Building the Kantorovich potential of three electrons on 11 sites of a kagome lattice

A finite lattice model has three electrons, at most two per site. Along two unit vectors at 60°, the sites are A (2,0), B (4,0), C (0,1), D (1,1), E (2,1), F (3,1), G (0,2), H (2,2), J (1,3), K (2,3), L (0,4):

     A   B
  C D E F
   G   H
      J K
     L

The Coulomb pair energy 60/r is rounded to w = 60, 35, 30, 23, 20, 17, 17, 15 at squared distances r² = 1, 3, 4, 7, 9, 12, 13, 16. A pair on one site has w = 180. The mean occupations are ρ = A 0.1, B 0.4, C 0.3, D 0.4, E 0.1, F 0.1, G 0.2, H 0.4, J 0.2, K 0.3, L 0.5. A plan is a mixture of configurations (lists of occupied sites) with these means, and V is the least mean repulsion of any plan. No quantum state with these occupations has less.

The pair energies are
    A   B   C   D   E   F   G   H   J   K   L
A 180  30  35  60  60  35  30  30  23  20  17
B     180  17  23  35  60  17  30  20  23  15
C         180  60  30  20  60  23  23  17  20
D             180  60  30  60  35  30  23  23
E                 180  60  35  60  35  30  23
F                     180  23  60  30  35  20
G                         180  30  35  23  30
H                             180  60  60  30
J                                 180  60  60
K                                     180  35
L                                         180

Given any potential u on the sites, call a configuration's repulsion minus its sum of u its net energy. If c is the lowest of the 275 net energies, averaging gives V ≥ c + Σ u_i ρ_i. Start from u = 0. The lowest configuration is BCL, so V ≥ c = 17 + 15 + 20 = 52.

If every lowest configuration has at most k electrons in a set S, but ρ(S) > k, raising u on S by δ gains δ(ρ(S) − k), until a fuller configuration ties. Each step scans many sets for an S with a large gain. It lists the configurations that are lowest, then one that ties with them soonest and its present net energy.
1. S = ADEFGHJ has ρ = 1.5 but gets none from BCL. BCJ has 1 there, at 60, so δ = 8. Now u = (8, 0, 0, 8, 8, 8, 8, 8, 8, 0, 0), c = 52, V ≥ 64.
2. S = CDEGHJKL has ρ = 2.4 but gets 2 from BCJ, BCL, CFL. CEL has 3 there, at 73 − 8 = 65, so δ = 13. Now u = (8, 0, 13, 21, 21, 8, 21, 21, 21, 13, 13), c = 26, V ≥ 69.2.
3. S = ADFHJK has ρ = 1.5 but gets at most 1 from BCJ, BCL, CEL, CFL, CHL. AGK has 2 there, at 73 − 8 − 21 − 13 = 31, so δ = 5. Now u = (13, 0, 13, 26, 21, 13, 21, 26, 26, 18, 13), c = 21, V ≥ 71.7.
4. S = BEFHK has ρ = 1.3 but gets 1 from AGK, BCJ, BDJ, CFJ, CFL, CHL, DFL. BGK has 2 there, at 63 − 21 − 18 = 24, so δ = 3. Now u = (13, 3, 13, 26, 24, 16, 21, 29, 26, 21, 13), c = 18, V ≥ 72.6.
5. S = ABEFH has ρ = 1.1 but gets 1 from AGK, BCJ, BDJ, BGK, CFJ, CFL, CHL, DFL. AHL has 2 there, at 77 − 13 − 29 − 13 = 22, so δ = 4. Now u = (17, 7, 13, 26, 28, 20, 21, 33, 26, 21, 13), c = 14, V ≥ 73.
6. S = DEHK has ρ = 1.2 but gets at most 1 from AGK, AHL, BCJ, BDJ, BGK, CFJ, CFL, CHL, DFL. BDK has 2 there, at 69 − 7 − 26 − 21 = 15, so δ = 1. Now u = (17, 7, 13, 27, 29, 20, 21, 34, 26, 22, 13), c = 13, V ≥ 73.2.
7. S = DEGH has ρ = 1.1 but gets 1 from AGK, AHL, BDJ, BDK, BGK, CEK, CHL, DFL. DHL has 2 there, at 88 − 27 − 34 − 13 = 14, so δ = 1. Now u = (17, 7, 13, 28, 30, 20, 22, 35, 26, 22, 13), c = 12, V ≥ 73.3.

The lowest configurations can now be mixed into ρ, and such a plan attains the bound:
probability | configuration | repulsion | sum of u
0.2 | BDJ | 23 + 20 + 30 = 73 | 61
0.2 | BGK | 17 + 23 + 23 = 63 | 51
0.2 | CHL | 23 + 20 + 30 = 73 | 61
0.1 | AHL | 30 + 17 + 30 = 77 | 65
0.1 | CEK | 30 + 17 + 30 = 77 | 65
0.1 | DFL | 30 + 23 + 20 = 73 | 61
0.1 | DHL | 35 + 23 + 30 = 88 | 76
Hence V = 0.2·73 + 0.2·63 + 0.2·73 + 0.1·77 + 0.1·77 + 0.1·73 + 0.1·88 = 73.3, which is 148.57 below the mean field, ½Σ_ij w_ij ρ_i ρ_j = 221.87. Relative to that 148.57, the gap was 14% initially, 2.8% after step 2, 0.47% after step 4 and 0.067% after step 6.

Since c doesn't depend on ρ, the same u is a tangent bound for every other density:
charge moved | tangent bound | exact | an optimal plan
0.1 from E to H | 73.3 + 0.1·5 = 73.8 | 74 | 0.2 BGK + 0.2 CHL + 0.2 DHL + 0.1 AHL + 0.1 BDJ + 0.1 BDK + 0.1 CFJ
0.2 from K to D | 73.3 + 0.2·6 = 74.5 | 77.9 | 0.2 BDJ + 0.2 BDL + 0.2 CHL + 0.1 AGH + 0.1 CEK + 0.1 DFL + 0.1 DGH
0.4 from H to B | 73.3 − 0.4·28 = 62.1 | 63.9 | 0.4 BDL + 0.2 BCJ + 0.2 BGK + 0.1 AFL + 0.1 CEK
0.4 from L to J | 73.3 + 0.4·13 = 78.5 | 84.9 | 0.4 BDJ + 0.1 AHL + 0.1 CFJ + 0.1 CHJ + 0.1 CHK + 0.1 EGK + 0.1 GHK